Proving Temple's hypothesis for ¹Σ⁺, ³Σ⁺, ³Π and ¹Π in LiHe³⁺ at R = 1.5 bohr

Two electrons move in the continuum around fixed nuclei: Li and He are a distance R apart, where R = 1.5. In atomic units Ĥ = h₁ + h₂ + 1/r₁₂, with h = −∇²/2 − 3/r_Li − 2/r_He. Energies omit the nuclear repulsion, 6/1.5 = 4. The point group is C∞v, of whose rotations about the z axis only multiples of 45° are used to sort the states. In each of the sectors ¹Σ⁺ (totally symmetric), ³Σ⁺, ³Π (transforming like x) and ¹Π, the levels are E₀ ≤ E₁ ≤ …, with each multiplet counted once. How much repulsion must a bound on E₁ keep for Temple's inequality to bound E₀?

Bounds are rounded outwards (lower ones and ρ down, upper ones up). Gaps and widths come from the printed numbers, and the gaps are rounded up.

For a normalized ψ of K symmetrized correlated Gaussians, λ = ⟨Ĥ⟩ is an upper bound and r = (Ĥ − λ)ψ is the residual. If λ < ρ ≤ E₁, then (Ĥ − E₀)(Ĥ − ρ) ≥ 0, which gives Temple's E₀ ≥ λ − ‖r‖²/(ρ − λ). Even with half its kinetic energy, h is certified to stay above −11. So with T the electrons' kinetic energy and any s > 0, Ĥ + c ≥ (T + s)/2 for c = 22 + s/2. Dividing the product by Ĥ + c discounts the residual's short wavelengths, and gives the weighted bound E₀ ≥ λ − μ(ρ + c)/(ρ − λ) for a certified μ ≥ 2⟨r|(T + s)⁻¹|r⟩. Both norms are rounded up far enough to cover the rounding of λ.

The states of h below −0.65 are counted by the eigenvalues above 1 of its Birman–Schwinger kernel. Expanding that in 1300 Sturmians, with a bound on the rest, shows that eigenvalue number 30 is at most 0.964, so there are only 29: 9×σ + 6×π + 3×δ + φ. Gaussian orbitals |i⟩ approximate those, and 6×σ + 4×π + δ more, marked °, allow for correlation. Bounds on their residuals prove h ≥ Σ eᵢ|i⟩⟨i| − 0.65(1 − P), where P projects on all 45. These are the main ones used below, with their radius about the centre of charge, their mean inverse distance from each kind of centre (which shows where they sit) and their e:

orbital | √⟨r²⟩ | ⟨1/r_Li⟩ | ⟨1/r_He⟩ | e
1σ | 0.799 | 2.93 | 0.72 | −5.872
2σ | 1.12 | 0.86 | 2.06 | −3.874
1π | 1.52 | 0.83 | 0.67 | −2.285
3σ | 2.07 | 0.81 | 0.46 | −1.949
4σ | 1.7 | 0.81 | 0.85 | −1.733
5σ | 2.6 | 0.47 | 0.64 | −1.487
2π | 2.2 | 0.56 | 0.59 | −1.435
3π | 3.3 | 0.42 | 0.37 | −1.128
6σ | 4.0 | 0.40 | 0.28 | −0.994
4π | 3.7 | 0.33 | 0.34 | −0.807
5π | 4.4 | 0.31 | 0.32 | −0.794
10σ° | 3.3 | 0.63 | 0.43 | −0.530
7π° | 3.7 | 0.56 | 0.44 | −0.312
12σ° | 2.5 | 0.70 | 1.34 | −0.134
8π° | 2.8 | 0.64 | 0.96 | −0.097
15σ° | 1.1 | 4.12 | 0.79 | 3.025

Without repulsion a configuration has its bare energy, the sum of its e. A state with an electron outside P is only known to lie above −5.872 − 0.65 = −6.522, a ceiling on every bound from these orbitals. Bazley's projection restores part of the repulsion: by Cauchy–Schwarz, 1/r₁₂ is at least the operator that is (Q r₁₂ Q)⁻¹ on a set Q of configurations and 0 elsewhere, so that replacement lowers every level. A bound is set either by an eigenvalue of the matrix inside Q or by something left outside. Q starts from the lowest two configurations. Each later step adds the lowest one outside if that holds the bound down, and otherwise the one that gains most at that step. The first few give a certificate: with their bare energies D on a diagonal and a rounded matrix M ≥ Q r₁₂ Q, completing squares in D + M⁻¹ − x leaves as many negative ones as there are eigenvalues below x. That is done with the exact M⁻¹ and shown rounded, without terms under 0.0005, and rounding M and x can leave it a little below the table's row for the same configurations. The conclusions use each table's last row, and not these short certificates. Each table also shows how far below λ the two bounds on E₀ fall with that ρ, rounded up.

¹Σ⁺ has 15·16/2 (σ⊗σ) + 10·11/2 (π⊗π) + 4·5/2 (δ⊗δ) + 1·2/2 (φ⊗φ) = 186 configurations. With K = 256 (50 s), λ = −10.1088197, ‖r‖² = 0.338, s = 5, c = 24.5 and μ = 1.54×10⁻⁶.

added to Q | its bare energy | ρ set by | ρ | ρ − λ | Temple gap | weighted gap
nothing |  | 1σ 2σ | −9.746 | 0.3628197 | 0.932 | 0.0000627
(1σ)² | −5.872 − 5.872 = −11.744 | 1σ 2σ | −9.746 | 0.3628197 | 0.932 | 0.0000627
1σ 2σ | −5.872 − 3.874 = −9.746 | Q's matrix | −9.015 | 1.0938197 | 0.310 | 0.0000219
1σ 4σ | −5.872 − 1.733 = −7.605 | Q's matrix | −8.997 | 1.1118197 | 0.305 | 0.0000215
1σ 5σ | −5.872 − 1.487 = −7.359 | Q's matrix | −8.987 | 1.1218197 | 0.302 | 0.0000213
1σ 12σ° | −5.872 − 0.134 = −6.006 | Q's matrix | −8.980 | 1.1288197 | 0.300 | 0.0000212
1σ 15σ° | −5.872 + 3.025 = −2.847 | Q's matrix | −8.972 | 1.1368197 | 0.298 | 0.0000211
all 186 |  | Q's matrix | −8.893 | 1.2158197 | 0.279 | 0.0000198

Dropping the repulsion already gives ρ > λ. For the first three, with x = −8.999:

rows of M | rows of M⁻¹, to four decimals | diagonal of D + M⁻¹ − x
0.758  −0.192  −0.050 | 1.3725  0.1924  0.0683 | −1.3725
−0.192  1.464  −0.266 | 0.1924  0.7294  0.1162 | −0.0176
−0.050  −0.266  1.753 | 0.0683  0.1162  0.5900 | 1.9840

The quadratic form is about 1.984(v₃ + 0.034v₁ + 0.059v₂)² − 1.375(v₁ − 0.137v₂)² + 0.0014v₂². Outside Q nothing is below 1σ 3σ at −7.821, so E₁ ≥ −8.999, against the table's −8.997.

³Σ⁺ has 15·14/2 (σ⊗σ) + 10·9/2 (π⊗π) + 4·3/2 (δ⊗δ) = 156 configurations. With K = 256 (46 s), λ = −9.0613611, ‖r‖² = 0.258, s = 5, c = 24.5 and μ = 1.48×10⁻⁶.

added to Q | its bare energy | ρ set by | ρ | ρ − λ | Temple gap | weighted gap
nothing |  | 1σ 3σ | −7.821 | 1.2403611 | 0.209 | 0.0000200
1σ 2σ | −5.872 − 3.874 = −9.746 | 1σ 3σ | −7.821 | 1.2403611 | 0.209 | 0.0000200
1σ 3σ | −5.872 − 1.949 = −7.821 | 1σ 4σ | −7.605 | 1.4563611 | 0.178 | 0.0000172
1σ 4σ | −5.872 − 1.733 = −7.605 | 1σ 5σ | −7.359 | 1.7023611 | 0.152 | 0.0000150
1σ 5σ | −5.872 − 1.487 = −7.359 | Q's matrix | −7.282 | 1.7793611 | 0.145 | 0.0000144
1σ 6σ | −5.872 − 0.994 = −6.866 | Q's matrix | −7.270 | 1.7913611 | 0.145 | 0.0000143
1σ 10σ° | −5.872 − 0.530 = −6.402 | Q's matrix | −7.259 | 1.8023611 | 0.144 | 0.0000142
all 156 |  | Q's matrix | −7.236 | 1.8253611 | 0.142 | 0.0000140

Dropping the repulsion already gives ρ > λ. For the first three, with x = −7.282:

rows of M | rows of M⁻¹, to four decimals | diagonal of D + M⁻¹ − x
1.600  −0.075  −0.193 | 0.6346  0.0282  0.0687 | −1.8294
−0.075  1.851  −0.066 | 0.0282  0.5422  0.0228 | 0.0032
−0.193  −0.066  1.810 | 0.0687  0.0228  0.5606 | 0.2376

The quadratic form is about −1.829(v₁ − 0.015v₂ − 0.038v₃)² + 0.240(v₃ + 0.099v₂)² + 0.0013v₂². Outside Q nothing is below 1σ 5σ at −7.359, so E₁ ≥ −7.359.

³Π has 15·10 (σ⊗π) + 10·4 (π⊗δ) + 4·1 (δ⊗φ) = 194 configurations. With K = 256 (61 s), λ = −7.464302, ‖r‖² = 0.345, s = 5, c = 24.5 and μ = 9.33×10⁻⁶. This ψ also reaches ³Φ, which Bazley's bound puts above −6.522.

added to Q | its bare energy | ρ set by | ρ | ρ − λ | Temple gap | weighted gap
nothing |  | 1σ 2π | −7.307 | 0.157302 | 2.20 | 0.001020
1σ 1π | −5.872 − 2.285 = −8.157 | 1σ 2π | −7.307 | 0.157302 | 2.20 | 0.001020
1σ 2π | −5.872 − 1.435 = −7.307 | 1σ 3π | −7.000 | 0.464302 | 0.744 | 0.000352
1σ 3π | −5.872 − 1.128 = −7.000 | Q's matrix | −6.850 | 0.614302 | 0.562 | 0.000269
1σ 5π | −5.872 − 0.794 = −6.666 | Q's matrix | −6.841 | 0.623302 | 0.554 | 0.000265
1σ 7π° | −5.872 − 0.312 = −6.184 | Q's matrix | −6.836 | 0.628302 | 0.550 | 0.000263
1σ 8π° | −5.872 − 0.097 = −5.969 | Q's matrix | −6.831 | 0.633302 | 0.545 | 0.000261
all 194 |  | Q's matrix | −6.816 | 0.648302 | 0.533 | 0.000255

Dropping the repulsion already gives ρ > λ. For the first three, with x = −6.85:

rows of M | rows of M⁻¹, to four decimals | diagonal of D + M⁻¹ − x
1.600  −0.231  −0.386 | 0.6527  0.0622  0.0775 | −0.6543
−0.231  2.249  0.141 | 0.0622  0.4518  −0.0126 | −0.0052
−0.386  0.141  3.139 | 0.0775  −0.0126  0.3287 | 0.1787

The quadratic form is about −0.654(v₁ − 0.095v₂ − 0.118v₃)² + 0.188(v₃ − 0.028v₂)² + 0.0006v₂². Outside Q nothing is below 1σ 4π at −6.679, so E₁ ≥ −6.85.

¹Π has 15·10 (σ⊗π) + 10·4 (π⊗δ) + 4·1 (δ⊗φ) = 194 configurations. With K = 256 (65 s), λ = −7.395641, ‖r‖² = 0.455, s = 5, c = 24.5 and μ = 1.17×10⁻⁵. This ψ also reaches ¹Φ, which Bazley's bound puts above −6.522.

added to Q | its bare energy | ρ set by | ρ | ρ − λ | Temple gap | weighted gap
nothing |  | 1σ 2π | −7.307 | 0.088641 | 5.14 | 0.002270
1σ 1π | −5.872 − 2.285 = −8.157 | 1σ 2π | −7.307 | 0.088641 | 5.14 | 0.002270
1σ 2π | −5.872 − 1.435 = −7.307 | 1σ 3π | −7.000 | 0.395641 | 1.16 | 0.000518
1σ 3π | −5.872 − 1.128 = −7.000 | Q's matrix | −6.838 | 0.557641 | 0.816 | 0.000371
1σ 5π | −5.872 − 0.794 = −6.666 | Q's matrix | −6.830 | 0.565641 | 0.805 | 0.000366
1σ 7π° | −5.872 − 0.312 = −6.184 | Q's matrix | −6.823 | 0.572641 | 0.795 | 0.000362
1σ 8π° | −5.872 − 0.097 = −5.969 | Q's matrix | −6.818 | 0.577641 | 0.788 | 0.000359
all 194 |  | Q's matrix | −6.800 | 0.595641 | 0.764 | 0.000348

Dropping the repulsion already gives ρ > λ. For the first three, with x = −6.839:

rows of M | rows of M⁻¹, to four decimals | diagonal of D + M⁻¹ − x
1.490  −0.269  −0.427 | 0.7127  0.0806  0.0942 | −0.6053
−0.269  2.231  0.127 | 0.0806  0.4584  −0.0076 | −0.0096
−0.427  0.127  3.123 | 0.0942  −0.0076  0.3334 | 0.1724

The quadratic form is about −0.605(v₁ − 0.133v₂ − 0.156v₃)² + 0.187(v₃ + 0.026v₂)² + 0.0010v₂². Outside Q nothing is below 1σ 4π at −6.679, so E₁ ≥ −6.839, against the table's −6.838.

Below, E₀ is enclosed by λ and the smallest gap. Separate Ritz calculations bound E₁ from above. The width of E₀'s enclosure is given relative to the ionization energy (the ion's ground energy, from a separate trial function, less this level's upper bound: −5.870 + 10.108 = 4.238 for ¹Σ⁺, −5.870 + 9.061 = 3.191 for ³Σ⁺, −5.870 + 7.464 = 1.594 for ³Π, −5.870 + 7.395 = 1.525 for ¹Π).

sector | leading configurations of E₀ → E₁ (uncertified) | E₀ | width | E₁ | E₁ − E₀
¹Σ⁺ | (1σ)² (92%) → 1σ 2σ (92%) | [−10.1088395, −10.1088197] | 0.00047% | [−8.893, −8.854] | [1.215, 1.255]
³Σ⁺ | 1σ 2σ (over 99%) → 1σ 3σ (92%) | [−9.0613751, −9.0613611] | 0.00044% | [−7.236, −7.230] | [1.825, 1.832]
³Π | 1σ 1π (95%) → 1σ 2π (91%) | [−7.464557, −7.464302] | 0.016% | [−6.816, −6.804] | [0.648, 0.661]
¹Π | 1σ 1π (91%) → 1σ 2π (86%) | [−7.395989, −7.395641] | 0.023% | [−6.8, −6.784] | [0.595, 0.612]

The second Ritz value of ψ's Gaussians, −7.212 in ³Σ⁺, −6.799 in ³Π and −6.779 in ¹Π, is above E₁ and would be a false ρ. The lowest triplet is ³Σ⁺, as the same methods give ³Π ≥ −7.464557, ³Δ ≥ −6.693 and at least −6.522 in every other sector.